Model of an ion on its first red and second blue sidebands: third level of a sector

A doublet (σz = ±1, σ₊ = σ₋† = |↑⟩⟨↓|) couples to an untruncated oscillator a. In units of a's quantum,
H = a†a + 2.5σz + 1.5(aσ₊ + a†σ₋) + 0.3(a†²σ₊ + a²σ₋).
Enclose the third-lowest eigenvalue E among the states that H connects to |0,↑⟩ (no quanta).

Bounds are rounded outwards (lower ones down, upper ones up). Gaps come from the printed numbers.

a²σ₋ annihilates |0,↑⟩, and a†σ₋ and a†²σ₊ alternately generate |0,↑⟩, |1,↓⟩, |3,↑⟩, |4,↓⟩, |6,↑⟩, …. In this chain d(n) = ⟨n|H|n⟩ and β(n) = ⟨n−1|H|n⟩², counting sites from 0.
|3j,↑⟩: d(2j) = 3j + 2.5, β(2j) = 0.09(3j)(3j−1).
|3j+1,↓⟩: d(2j+1) = (3j+1) − 2.5 = 3j − 1.5, β(2j+1) = 2.25(3j+1).
Thus d = 2.5, −1.5, 5.5, 1.5, 8.5, 4.5, 11.5, 7.5, … and β = 0, 2.25, 0.54, 9, 2.7, 15.75, 6.48, 22.5, ….

For any weight q > 0, a link can lower the energy by at most qψ(n)² + (β/q)ψ(n−1)², by a completed square. So H ≥ diag R, with R(n) = d(n) − q(n) − β(n+1)/q(n+1) and q(0) = 0. For the tail, q(2j) = 0.6(3j) and q(2j+1) = 0.4(3j+1) give
R(2j) = 3j + 2.5 − 0.6(3j) − 5.625 = 1.2j − 3.125,
R(2j+1) = 3j − 1.5 − 0.4(3j+1) − 0.15(3j+2) = 1.35j − 2.2.
Beyond site 12, R(n) ≥ R(14) = 5.275 ≥ x = 1.418, so there the pivots of H − x, eliminated inwards by p(n) = d(n) − x − β(n+1)/p(n+1), are at least q(n). From q(13) = 7.6, rounding down:
p(12): 19.082 − 42.75/7.6 → 13.457
p(11): 12.082 − 27.54/13.457 → 10.035
p(10): 16.082 − 36/10.035 → 12.494
p(9): 9.082 − 18.9/12.494 → 7.569
p(8): 13.082 − 29.25/7.569 → 9.217
p(7): 6.082 − 11.88/9.217 → 4.793
p(6): 10.082 − 22.5/4.793 → 5.387
p(5): 3.082 − 6.48/5.387 → 1.879
p(4): 7.082 − 15.75/1.879 → −1.301
p(3): 0.082 + 2.7/1.301 → 2.157
p(2): 4.082 − 9/2.157 → −0.091
p(1): −2.918 + 0.54/0.091 → 3.016
p(0): 1.082 − 2.25/3.016 → 0.335
With two negative pivots, Sylvester's law of inertia allows at most two levels below x, so E ≥ 1.418.

Cutting the chain after site 12 can only raise each level (Ritz). At x = 1.42, rounding up:
p(12): 19.08 → 19.08
p(11): 12.08 − 27.54/19.08 → 10.637
p(10): 16.08 − 36/10.637 → 12.696
p(9): 9.08 − 18.9/12.696 → 7.592
p(8): 13.08 − 29.25/7.592 → 9.228
p(7): 6.08 − 11.88/9.228 → 4.793
p(6): 10.08 − 22.5/4.793 → 5.386
p(5): 3.08 − 6.48/5.386 → 1.877
p(4): 7.08 − 15.75/1.877 → −1.311
p(3): 0.08 + 2.7/1.311 → 2.14
p(2): 4.08 − 9/2.14 → −0.125
p(1): −2.92 + 0.54/0.125 → 1.4
p(0): 1.08 − 2.25/1.4 → −0.527
Three are negative, so E < 1.42.

Likewise, with more digits and enough sites to converge, for levels 1 to 4:
level | uncoupled | lower | upper
1 | −1.5 | −2.1006 | −2.1005
2 | 1.5 | −0.4562 | −0.4561
3 | 2.5 | 1.4190 | 1.4191
4 | 4.5 | 2.9924 | 2.9925
Levels 3 and 4 stay at least 1.57 apart.

Levels 2 to 4 have the mean spacing D ≈ 1.72. Each row is a separate certificate, whose pivots keep more digits than the worked ones.
last site kept | lower (pivots) | upper (chain cut there) | gap/D | time
2 | −0.85 (tail) | 5.59 | 3.7 | 4 ms
4 | 0.47 (tail) | 3.00 | 1.5 | 3 ms
7 | 1.37 | 1.53 | 0.093 | 4 ms
10 | 1.4164 | 1.4215 | 0.0030 | 4 ms
13 | 1.419029 | 1.419054 | 1.5e-5 | 5 ms
17 | 1.419039049 | 1.419039061 | 7.0e-9 | 10 ms
(tail): set by the least R further out.

The uncertified eigenvector's largest weights are 52% on |7,↓⟩, 12% on |6,↑⟩ and 12% on |9,↑⟩, with ⟨a†a⟩ ≈ 7.21 and ⟨σz⟩ ≈ −0.426.